A Bose mixture of 6 + 3 particles with masses 1 and 3

In the 3D continuum (ħ = 1), 6 bosons A of mass 1 and 3 bosons B of mass 3 attract through −g/r, with g = 1 for AA, 1 for BB and 4 for AB. Bound the lowest energy E at zero total momentum.

Final and intermediate bounds are rounded outwards (lower ones down, upper ones up). Gaps come from the printed bounds.

1. Sharing the kinetic energy. Give like pairs k = (pᵢ − pⱼ)/2, and unlike ones, with i in A, k = xpᵢ − ypⱼ, where x + y = 1. Each k is conjugate to its pair's separation, so if the kinetic energy is Σ ak², H is a sum of hydrogen atoms, each at least −g²/(4a). Let S and S′ be each species' sum of p², and ±Q its total momentum. Then Σ k² is (6S − Q²)/4 over AA, (3S′ − Q²)/4 over BB, and 3x²S + 6y²S′ + 2xyQ² over AB. Matching the kinetic energy fixes the three a. The best x below comes from a scan.
x = 3/4: (2/15)(6S − Q²)/4 + (2/15)(3S′ − Q²)/4 + (8/45)(27S/16 + 3S′/8 + 3Q²/8) = S/2 + S′/6,
so E ≥ −(15·1²/(2/15) + 3·1²/(2/15) + 18·4²/(8/45))/4 = −1755/4 ≥ −438.8.
x = 0.8: (7/81)(6S − Q²)/4 + (13/81)(3S′ − Q²)/4 + (125/648)(1.92S + 0.24S′ + 0.32Q²) = S/2 + S′/6,
so E ≥ −(15·1²/(7/81) + 3·1²/(13/81) + 18·4²/(125/648))/4 ≥ −421.4.

2. Local energy. For ψ > 0, E is at least the least Hψ/ψ (Barta). Take a product of e^(−cr) over pairs, with c = μg and μ the reduced mass. Every 1/r cancels, each pair leaves −c²/(2μ), and each angle leaves −w cos θ, with w the product of the corner's two c over its mass. Maximize each triangle's three angles together. With unit vectors eᵢ along the opposite sides, taken round the triangle, Σ wᵢ cos θᵢ = w₁w₂w₃(Σ 1/wᵢ² − |Σ eᵢ/wᵢ|²)/2. Drop the square, unless one 1/w outweighs the other two: then the maximum is on a line, the two larger w less the smallest. Here c = 1/2 for AA, 3/2 for BB and 3 for AB, and the pairs leave −15·(1/4) − 3·(3/4) − 18·6 = −114.
20 triangles AAA: w = 1/4, 1/4, 1/4 give at most 3·(1/4)/2 = 0.375
45 triangles AAB: w = 3/2, 3/2, 3 give at most (3·(3/2)/(3/2) + 3·(3/2)/(3/2) + (3/2)·(3/2)/3)/2 = 3.375
18 triangles ABB: w = 9, 3/2, 3/2 give at most (9·(3/2)/(3/2) + 9·(3/2)/(3/2) + (3/2)·(3/2)/9)/2 = 9.125
One triangle BBB: w = 3/4, 3/4, 3/4 give at most 3·(3/4)/2 = 1.125
So E ≥ −114 − 20·0.375 − 45·3.375 − 18·9.125 − 1.125 = −1755/4 ≥ −438.8.

3. Product states. Any state bounds E from above, by −V²/(4T) after the best dilation, where V is its attraction and T its kinetic energy less the centre of mass's. N particles of mass m add N(1/m − 1/15)⟨p²⟩/2 to T. Clouds from e^(−ar) and e^(−br) have ⟨1/r₁₂⟩ = ab(a² + 3ab + b²)/(a + b)³, which is 5a/8 at a = b. For e^(−ar²/2) and e^(−br²/2) it's 2√(ab/(π(a + b))). T is 2.8 of an A's ⟨p²⟩ plus 0.4 of a B's.
With A in e^(−4r) and B in e^(−7r), T = 2.8·16 + 0.4·49 = 64.4 and V = 15·5·4/8 + 3·5·7/8 + 72·4·7·(4² + 3·4·7 + 7²)/11³ ≥ 276.30. So E ≤ −276.30²/(4·64.4) ≤ −296.3.
With A in e^(−3r²/2) and B in e^(−4r²), T = 1.5·(2.8·3 + 0.4·8) = 17.4 and V = (2/√π)(15·√(3/2) + 3·√4 + 72·√(24/11)) ≥ 147.50. So E ≤ −147.50²/(4·17.4) ≤ −312.5.

Result: −421.4 ≤ E ≤ −312.5. Relative to the trial state's total binding, 312.5, the gaps are 40.4% (shared kinetic energy at x = 3/4), 34.8% (shared kinetic energy at x = 0.8) and 40.4% (local energy). Alone, each species' energy is at least −N²(N − 1)mg²/16 (Hall–Post), or −45/4 − 27/8 in all, so mixing gains at least 297.8.

Second case. 6 bosons A of mass 1 and 3 bosons B of mass 3 attract through −g/r, with g = 4 for AA, 1 for BB and 2 for AB.

1. Sharing the kinetic energy.
x = 3/4: (2/15)(6S − Q²)/4 + (2/15)(3S′ − Q²)/4 + (8/45)(27S/16 + 3S′/8 + 3Q²/8) = S/2 + S′/6,
so E ≥ −(15·4²/(2/15) + 3·1²/(2/15) + 18·2²/(8/45))/4 = −4455/8 ≥ −556.9.
x = 0.6: (34/147)(6S − Q²)/4 + (2/49)(3S′ − Q²)/4 + (125/882)(1.08S + 0.96S′ + 0.48Q²) = S/2 + S′/6,
so E ≥ −(15·4²/(34/147) + 3·1²/(2/49) + 18·2²/(125/882))/4 ≥ −404.8.

2. Local energy. Here c = 2 for AA, 3/2 for BB and 3/2 for AB, and the pairs leave −15·4 − 3·(3/4) − 18·(3/2) = −357/4.
20 triangles AAA: w = 4, 4, 4 give at most 3·4/2 = 6
45 triangles AAB: w = 3, 3, 3/4 give at most 3 + 3 − 3/4 = 5.25
18 triangles ABB: w = 9/4, 3/4, 3/4 give at most ((9/4)·(3/4)/(3/4) + (9/4)·(3/4)/(3/4) + (3/4)·(3/4)/(9/4))/2 = 2.375
One triangle BBB: w = 3/4, 3/4, 3/4 give at most 3·(3/4)/2 = 1.125
So E ≥ −357/4 − 20·6 − 45·5.25 − 18·2.375 − 1.125 = −3915/8 ≥ −489.4.

3. Product states. T is 2.8 of an A's ⟨p²⟩ plus 0.4 of a B's.
With A in e^(−3r) and B in e^(−4r), T = 2.8·9 + 0.4·16 = 31.6 and V = 60·5·3/8 + 3·5·4/8 + 36·3·4·(3² + 3·3·4 + 4²)/7³ ≥ 196.82. So E ≤ −196.82²/(4·31.6) ≤ −306.4.
With A in e^(−5r²/2) and B in e^(−4r²), T = 1.5·(2.8·5 + 0.4·8) = 25.8 and V = (2/√π)(60·√(5/2) + 3·√4 + 36·√(40/13)) ≥ 185.07. So E ≤ −185.07²/(4·25.8) ≤ −331.8.

Result: −404.8 ≤ E ≤ −331.8. Relative to the trial state's total binding, 331.8, the gaps are 67.8% (shared kinetic energy at x = 3/4), 22.0% (shared kinetic energy at x = 0.6) and 47.5% (local energy). Alone, each species' energy is at least −N²(N − 1)mg²/16 (Hall–Post), or −180 − 27/8 in all, so mixing gains at least 148.4.

Third case. 6 bosons A of mass 1 and 3 bosons B of mass 3 attract through −g/r, with g = 2 for AA, 3 for BB and 4 for AB.

1. Sharing the kinetic energy.
x = 3/4: (2/15)(6S − Q²)/4 + (2/15)(3S′ − Q²)/4 + (8/45)(27S/16 + 3S′/8 + 3Q²/8) = S/2 + S′/6,
so E ≥ −(15·2²/(2/15) + 3·3²/(2/15) + 18·4²/(8/45))/4 = −4545/8 ≥ −568.2.

2. Local energy. Here c = 1 for AA, 9/2 for BB and 3 for AB, and the pairs leave −15 − 3·(27/4) − 18·6 = −573/4.
20 triangles AAA: w = 1, 1, 1 give at most 3·1/2 = 1.5
45 triangles AAB: w = 3, 3, 3 give at most 3·3/2 = 4.5
18 triangles ABB: w = 9, 9/2, 9/2 give at most (9·(9/2)/(9/2) + 9·(9/2)/(9/2) + (9/2)·(9/2)/9)/2 ≤ 10.13
One triangle BBB: w = 27/4, 27/4, 27/4 give at most 3·(27/4)/2 ≤ 10.13
So E ≥ −573/4 − 20·1.5 − 45·4.5 − 18·10.13 − 10.13 ≥ −568.3.

3. Product states. T is 2.8 of an A's ⟨p²⟩ plus 0.4 of a B's.
With A in e^(−5r) and B in e^(−9r), T = 2.8·25 + 0.4·81 = 102.4 and V = 30·5·5/8 + 9·5·9/8 + 72·5·9·(5² + 3·5·9 + 9²)/14³ ≥ 428.93. So E ≤ −428.93²/(4·102.4) ≤ −449.1.
With A in e^(−2r²) and B in e^(−11r²/2), T = 1.5·(2.8·4 + 0.4·11) = 23.4 and V = (2/√π)(30·√2 + 9·√(11/2) + 72·√(44/15)) ≥ 210.83. So E ≤ −210.83²/(4·23.4) ≤ −474.8.

Result: −568.2 ≤ E ≤ −474.8. Relative to the trial state's total binding, 474.8, the gaps are 19.7% (shared kinetic energy at x = 3/4) and 19.7% (local energy). Alone, each species' energy is at least −N²(N − 1)mg²/16 (Hall–Post), or −45 − 243/8 in all, so mixing gains at least 399.4.